The magnetization curve of a spin-(1, 1, ½, ½) Heisenberg branched chain with four sites and two pendant spins per cell

Each cell n ∈ ℤ has spins aₙ, bₙ, cₙ and dₙ of lengths 1, 1, ½ and ½ (ħ = 1), and

H = H₀ − h Sᶻ_total, with H₀ = Σₙ [aₙ·bₙ + aₙ·aₙ₊₁ + bₙ·cₙ + bₙ·dₙ].

Bound M, the ground state's Sᶻ per cell, for h ≥ 0.

Bounds on energies, M and h are rounded outwards (lower ones down, upper ones up). Widths come from the printed bounds.

Let e(h) be the ground-state energy per cell. At h = 3, the translates of

K = a₁·b₁ + a₁·a₂ + b₁·c₁ + b₁·d₁ − 2.25 aᶻ₁ − 0.75 aᶻ₂ − 3 bᶻ₁ − 3 cᶻ₁ − 3 dᶻ₁

add up to H. The lowest sectors of K begin at −7.023 for total Sᶻ = 1 (22 states), −7.5293 for 2 (13), −7.257 for 3 (5) and −6 for 4 (1). So e(3) ≥ −7.530.

Below, L ≤ e comes in the same way from clusters of up to nine spins, with optimized weights. These are separate certificates, which are not printed, and L(3) = −7.228 improves on the bound from K. A matrix-product state with ⟨H₀⟩ ≤ ε and magnetization m (both rounded safely) gives e ≤ U = ε − hm, rounded up. Reversing all spins shows that M ≥ 0 for h > 0. A ground state at h is a trial state at h′, so (h′ − h)M ≤ U(h) − L(h′), and the best h′ on each side gives the last column. A cluster certificate proves M = 3 for h > 5.324.

h | ε | m | U | L | proved M
0 | −4.0415 | 0 | −4.0415 | −4.198 | within ±0.48
0.5 | −3.9488 | 0.3414 | −4.1195 | −4.28 | 0 to 0.80
1 | −3.7184 | 0.654 | −4.3724 | −4.516 | 0.18 to 1.12
1.5 | −3.3039 | 0.9829 | −4.7782 | −4.928 | 0.52 to 1.47
2 | −2.6183 | 1.3739 | −5.3661 | −5.511 | 0.87 to 1.85
2.5 | −1.7929 | 1.7415 | −6.1466 | −6.288 | 1.27 to 2.17
3 | −0.9095 | 2.0639 | −7.1012 | −7.228 | 1.62 to 2.39
3.5 | −0.1359 | 2.3029 | −8.196 | −8.337 | 1.93 to 2.58
4 | 0.5589 | 2.4885 | −9.3951 | −9.484 | 2.16 to 2.72
4.5 | 1.2364 | 2.6482 | −10.6805 | −10.785 | 2.39 to 2.82
5 | 1.9611 | 2.8006 | −12.0419 | −12.112 | 2.55 to 2.92
5.5 | 3 | 3 | −13.5 | −13.5 | 3

The trial magnetization rises at every step of this grid until it saturates.

At h = 2.5, the rows 2 and 3 give (−5.511 + 6.1466)/0.5 ≤ M ≤ (−6.1466 + 7.228)/0.5. That interval depends on the cluster (a run of sites in the order a₁, b₁, c₁, d₁, a₂, …) as follows. The row a₁…a₂ beats the −7.530 of K on the same cluster, because K has simple weights in place of the optimal ones.

best of up to three clusters of each length, by the sum of both L | L(2) | L(3) | M(2.5) | width, as a part of saturation | time
a₁…a₂ | −5.765 | −7.511 | 0.76 to 2.73 | 66% | 0.08 s
a₁…b₂ | −5.735 | −7.447 | 0.82 to 2.61 | 60% | 0.2 s
a₁…c₂ | −5.719 | −7.443 | 0.85 to 2.60 | 58% | 0.4 s
a₁…d₂ | −5.698 | −7.438 | 0.89 to 2.59 | 57% | 0.2 s
first table (up to 9 spins) | −5.511 | −7.228 | 1.27 to 2.17 | 30% | 2 s

The rounded table can't prove an exactly flat plateau, but it limits how wide one can be. A state of magnetization M has ⟨H₀⟩ ≥ L + hM for every row of the first table. To be a ground state it must lie at or below every trial energy, which is possible only between the fields listed here for chosen values of M.

M | ⟨H₀⟩ ≥ | lowest h | highest h
0 | −4.198 | 0 | (−3.9488 + 4.198)/0.3414 ≤ 0.73
1 | −3.428 | (−3.428 + 3.7184)/(1 − 0.654) ≥ 0.83 | (−2.6183 + 3.428)/(1.3739 − 1) ≤ 2.17
2 | −1.228 | (−1.228 + 2.6183)/(2 − 1.3739) ≥ 2.22 | (−0.1359 + 1.228)/(2.3029 − 2) ≤ 3.61